Shifting the density of three strictly correlated dipoles on 10 sites of a square lattice

A finite lattice model has three dipoles, at most one per site. The sites are A (0,0), B (0,1), C (2,0), D (3,0), E (4,0), F (2,1), G (3,1), H (4,1), J (2,2), K (2,3):

  A   C D E
  B   F G H
      J
      K

The dipolar pair energy 200/r³ is rounded to w = 200, 71, 25, 18, 9, 7, 6, 4, 3, 3 at squared distances r² = 1, 2, 4, 5, 8, 9, 10, 13, 16, 17. For 0 ≤ x ≤ 0.6 the mean occupations are ρ = A 0.1, B x, C 0.5, D 0.4, E 0.1, F 0.7 − x, G 0.6 − x, H 0.1 + x, J 0.4, K 0.1. A plan is a mixture of configurations (lists of occupied sites) with these means, and V(x) is the least mean repulsion of any plan.

The pair energies are
    B  C   D   E   F   G   H   J   K
A 200 25   7   3  18   6   3   9   4
B     18   6   3  25   7   3  18   9
C        200  25 200  71  18  25   7
D            200  71 200  71  18   6
E                 18  71 200   9   4
F                    200  25 200  25
G                        200  71  18
H                             18   9
J                                200

Lower bounds. For a potential u on the sites, let c be the least of repulsion minus summed u over the 120 configurations. Averaging over a plan gives V(x) ≥ c + Σ u_i ρ_i(x), a line of slope u_B + u_H − u_F − u_G. Each u below is optimal at the stated x, and a configuration that attains c is in brackets.
1. At x = 0, u = (0, 6, 253, 177, 71, 497, 299, 71, 193, 6) has c = 96 − 674 = −578 (ADF) and Σuρ = 816.6 − 719x, so V ≥ 238.6 − 719x.
2. At x = 0.6, u = (0, 8, 76, 117, 61, 90, 125, 68, 30, 3) has c = 34 − 147 = −113 (ADJ) and Σuρ = 248 − 139x, so V ≥ 135 − 139x.
3. Lines 1 and 2 cross at x ≈ 0.18, where u = (0, 6, 197, 121, 64, 259, 177, 71, 77, 6) has c = 96 − 380 = −284 (ADF) and Σuρ = 479.3 − 359x, so V ≥ 195.3 − 359x.
4. Lines 1 and 3 cross at x ≈ 0.12, where u = (0, 6, 198, 122, 65, 332, 250, 71, 77, 6) has c = 96 − 454 = −358 (ADF) and Σuρ = 575.2 − 505x, so V ≥ 217.2 − 505x.
5. Lines 2 and 3 cross at x ≈ 0.27, where u = (0, 6, 81, 122, 65, 142, 177, 71, 77, 6) has c = 96 − 264 = −168 (ADF) and Σuρ = 339.9 − 242x, so V ≥ 171.9 − 242x.
6. Lines 2 and 5 cross at x ≈ 0.36, where u = (0, 6, 77, 121, 62, 95, 133, 71, 33, 6) has c = 96 − 216 = −120 (ADF) and Σuρ = 260.3 − 151x, so V ≥ 140.3 − 151x.
7. Lines 5 and 6 cross at x ≈ 0.35, where u = (0, 6, 80, 124, 65, 138, 176, 71, 76, 6) has c = 96 − 262 = −166 (ADF) and Σuρ = 336.4 − 237x, so V ≥ 170.4 − 237x.
8. Lines 2 and 6 cross at x ≈ 0.44, where u = (0, 6, 77, 121, 62, 93, 131, 71, 31, 4) has c = 96 − 214 = −118 (ADF) and Σuρ = 256.7 − 147x, so V ≥ 138.7 − 147x.
9. Lines 2 and 8 cross at x ≈ 0.46, where u = (0, 6, 77, 119, 62, 91, 127, 69, 29, 2) has c = 96 − 210 = −114 (ADF) and Σuρ = 250.9 − 143x, so V ≥ 136.9 − 143x.
10. Lines 2 and 9 cross at x ≈ 0.48, where u = (0, 7, 76, 117, 61, 90, 125, 68, 29, 2) has c = 34 − 146 = −112 (ADJ) and Σuρ = 247.5 − 140x, so V ≥ 135.5 − 140x.

Upper bounds. At both ends, and wherever the highest line changes, a plan attains it:
x = 0: 0.3 CGJ + 0.2 CFG + 0.1 ADF + 0.1 DFH + 0.1 DFJ + 0.1 DFK + 0.1 EFG costs 0.3·167 + 0.2·471 + 0.1·96 + 0.1·167 + 0.1·289 + 0.1·102 + 0.1·289 = 238.6.
Lines 1 and 4, x = 21.4/214 = 0.1: 0.4 CGJ + 0.1 ADF + 0.1 BDF + 0.1 CFH + 0.1 DFH + 0.1 DFK + 0.1 EFG costs 0.4·167 + 0.1·96 + 0.1·102 + 0.1·243 + 0.1·167 + 0.1·102 + 0.1·289 = 166.7.
Lines 4 and 3, x = 21.9/146 = 0.15: 0.4 CGJ + 0.2 DFH + 0.15 BDF + 0.1 AEF + 0.05 CFH + 0.05 CGK + 0.05 DFK costs 0.4·167 + 0.2·167 + 0.15·102 + 0.1·39 + 0.05·243 + 0.05·96 + 0.05·102 = 141.45.
Lines 3 and 5, x = 23.4/117 = 0.2: 0.3 CGJ + 0.2 BDF + 0.2 DFH + 0.1 AEF + 0.1 CGK + 0.1 CHJ costs 0.3·167 + 0.2·102 + 0.2·167 + 0.1·39 + 0.1·96 + 0.1·61 = 123.5.
Lines 5 and 7, x = 1.5/5 = 0.3: 0.3 CHJ + 0.2 BDF + 0.1 ADF + 0.1 BCG + 0.1 CGK + 0.1 DFH + 0.1 EGJ costs 0.3·61 + 0.2·102 + 0.1·96 + 0.1·96 + 0.1·96 + 0.1·167 + 0.1·151 = 99.3.
Lines 7 and 6, x = 30.1/86 = 0.35: 0.35 CHJ + 0.2 BDF + 0.1 BEG + 0.1 CGK + 0.1 DFH + 0.05 ADF + 0.05 ADJ + 0.05 BCG costs 0.35·61 + 0.2·102 + 0.1·81 + 0.1·96 + 0.1·167 + 0.05·96 + 0.05·34 + 0.05·96 = 87.45.
Lines 6 and 8, x = 1.6/4 = 0.4: 0.3 CHJ + 0.2 BDF + 0.1 ADJ + 0.1 BCG + 0.1 BEG + 0.1 CHK + 0.1 DFH costs 0.3·61 + 0.2·102 + 0.1·34 + 0.1·96 + 0.1·81 + 0.1·34 + 0.1·167 = 79.9.
Lines 8 and 9, x = 1.8/4 = 0.45: 0.35 CHJ + 0.2 BDF + 0.1 BDH + 0.1 BEG + 0.1 CHK + 0.05 ADF + 0.05 ADJ + 0.05 BCG costs 0.35·61 + 0.2·102 + 0.1·80 + 0.1·81 + 0.1·34 + 0.05·96 + 0.05·34 + 0.05·96 = 72.55.
Lines 9 and 10, x = 1.4/3 = 7/15: 1/3 CHJ + 0.2 BDF + 2/15 BDH + 0.1 CHK + 1/15 ADJ + 1/15 BCG + 1/15 BEG + 1/30 AEF costs (1/3)·61 + 0.2·102 + (2/15)·80 + 0.1·34 + (1/15)·34 + (1/15)·96 + (1/15)·81 + (1/30)·39 = 421/6.
Lines 10 and 2, x = 0.5: 0.3 CHJ + 0.2 BDF + 0.1 ADJ + 0.1 BCH + 0.1 BDH + 0.1 BEG + 0.1 CHK costs 0.3·61 + 0.2·102 + 0.1·34 + 0.1·39 + 0.1·80 + 0.1·81 + 0.1·34 = 65.5.
x = 0.6: 0.2 BCH + 0.2 BDH + 0.2 CHJ + 0.1 ADJ + 0.1 BDJ + 0.1 BEF + 0.1 CHK costs 0.2·39 + 0.2·80 + 0.2·61 + 0.1·34 + 0.1·42 + 0.1·46 + 0.1·34 = 51.6.
Mixing neighbouring plans attains it in between, so V is exact throughout. Its greatest sag below its end-to-end chord is 52.77, and relative to that the largest gap was 40% with 2 lines, 16% with 3 or 4, 1.9% with 5, 0.45% with 6, 0.32% with 7, 0.095% with 8 and 0.047% with 9.

At a kink two potentials are optimal, so their difference stops a combination of counts n from fluctuating:
x | slope | in every optimal plan
0.1 | −719 → −505 | 165n(F) + 116n(J) + 55n(CD) + 49n(G) + 6n(E) = 220, and also n(FJ) = 1
0.15 | −505 → −359 | 73n(FG) + n(CDE) = 74
0.2 | −359 → −242 | n(DE) − 116n(C) − 117n(F) = −116, and also n(CF) = 1
0.3 | −242 → −237 | 2n(D) − n(CGJ) − 4n(F) = −2, and also n(ABEHK) = 1
0.35 | −237 → −151 | 43n(FGJ) + 3n(CDE) = 46
0.4 | −151 → −147 | n(FGJK) = 1
0.45 | −147 → −143 | n(ABCE) − n(G) = 1
7/15 | −143 → −140 | 2n(B) + n(AJK) − n(DG) = 1
0.5 | −140 → −139 | n(BJK) = 1
For any bias b between −719 and −505, V(x) − bx is least at x = 0.1.